Two-mode Dicke model of 10 + 2 qubits with a direct dipole coupling

Qubits with Pauli matrices X, Y, Z form groups of N = 10 and 2, and Σₛ sums over group s. They couple to two untruncated modes through q = a + a†, q′ = b + b† and yₛ = ΣₛXᵢ/√Nₛ. In units of a's quantum,
H = a†a + 4b†b + 0.5Σ₁Zᵢ + 0.75Σ₂Zᵢ + 0.2qy₁ + 0.6qy₂ − 0.5q′y₁ + 0.6q′y₂ − 0.1y₁².
Enclose the ground energy E over all spin sectors, and ⟨q²⟩.

Bounds are rounded outwards (lower ones down, upper ones up), and product states' energies are rounded up. Gaps come from the printed numbers.

With |A|² = A†A, a†a = |a − a†|²/4 + q²/4 − 1/2, so the commuting coordinates x = (q, q′, y₁, y₂) have the potential xᵀKx/4, with K = [1, 0, 0.4, 1.2; 0, 4, −1, 1.2; 0.4, −1, −0.4, 0; 1.2, 1.2, 0, 0]. The qubits' splittings are Δ = 1, 1.5. If each group were an oscillator (Holstein–Primakoff), the squared frequencies would be the eigenvalues of diag(1, 4, 1, 1.5)(K + diag(0, 0, 1, 1.5)), so z⁴ − 19.85z³ + 50.84z² − 2.95z − 2.1456 = 0 and z ≈ −0.173, 0.251, 2.93, 16.8. A negative root means that ⟨X⟩ = 0 is unstable at large N, so there is no estimate. A product state with ⟨X⟩ = 0.202, 0.629, and each mode in its best Gaussian state, gives E ≤ −6.648. Ritz's method on 16368 permutation-symmetric states about ⟨X⟩ = 0 gives E ≤ −6.998, a gain of C ≈ 0.350.

From below, subtract |A|²/4 for one operator A on each mode and each qubit, as if the ground state were a Gaussian in x.
For a: A = (a − a†) + 0.77q − 0.02q′ + 0.27y₁ + 0.64y₂. Its commutator leaves (0.77 − 1)/2 = −0.115.
For b: A = 2(b − b†) − 0.03q + 1.97q′ − 0.44y₁ + 0.48y₂. Its commutator leaves (3.94 − 4)/2 = −0.03.
For a qubit of group 1: A = −icY + 1.06(X − y₁/√10) + (0.26q − 0.21q′ + 0.66y₁ + 0.02y₂)/√10. Its own X has the weight 1.06 + (0.66 − 1.06)/10 = 1.02, so c = 1/1.02 ≈ 0.98039 makes the commutator supply 0.5Z. In the sum over the group, Σ(X − y/√N)² = N − y² and its cross terms cancel, so the group costs 10(c² + 1.06²)/4 ≤ 5.212.
For a qubit of group 2: A = −icY + 1.48(X − y₂/√2) + (0.58q + 0.22q′ + 0.02y₁ + 1.23y₂)/√2. Its own X has the weight 1.48 + (1.23 − 1.48)/2 = 1.355, so c = 1.5/1.355 ≈ 1.1070, and the cost is 2(c² + 1.48²)/4 ≤ 1.708.
Let W's rows be the linear forms in x that end each A. What is left of K is
K + diag(0, 0, 1.06², 1.48²) − WᵀW = [0.0022, 0.0015, −0.0043, 0.003; 0.0015, 0.0262, 0.0064, 0.0008; −0.0043, 0.0064, 0.0211, 0.0006; 0.003, 0.0008, 0.0006, 0.0371].
That is positive semidefinite, with the nonzero pivots 0.0022, 0.025, 0.0092, 0.028, so E ≥ −0.115 − 0.03 − 5.212 − 1.708 = −7.065.

With more digits, and with parts of W left out:
restriction | lower bound | gap/C | time
no x in the modes' A (adiabatic) | −9.159 | 6.2 | 20 ms
W diagonal | −8.529 | 4.4 | 20 ms
no q or q′ in the qubits' A | −7.288 | 0.83 | 20 ms
no y in the modes' A | −7.640 | 1.8 | 20 ms
no restriction | −7.032 | 0.097 | 20 ms

Re-optimized squares give H + 0.05q² ≥ −6.925 and H − 0.05q² ≥ −7.22. Subtracting E ≤ −6.998 and dividing shows 1.46 ≤ ⟨q²⟩ ≤ 4.44 in the ground state, where a's vacuum has 1.

With one thing changed, and C taken afresh in each row:
change | product state's ⟨X⟩ | its energy | oscillator estimate | E | gap/C
mode–qubit couplings × 0.25 | 0, 0 | −6.600000 | −6.632224 | [−6.629914, −6.629835] | 0.0026
× 0.5 | 0, 0 | −6.60000 | −6.69630 | [−6.69095, −6.69017] | 0.0087
× 0.75 | 0, 0 | −6.6000 | −6.8340 | [−6.8088, −6.8032] | 0.028
× 1.5 | 0.75, 0.949 | −8.151 | unstable | [−8.484, −8.267] | 1.9
× 2 | 0.905, 0.985 | −11.508 | unstable | [−11.747, −11.560] | 3.6
each N × 4 | 0.226, 0.636 | −26.308 | unstable | [−26.738, −26.649] | 0.26
each N × 20 | 0.233, 0.638 | −131.165 | unstable | [−131.605, −131.430] | 0.66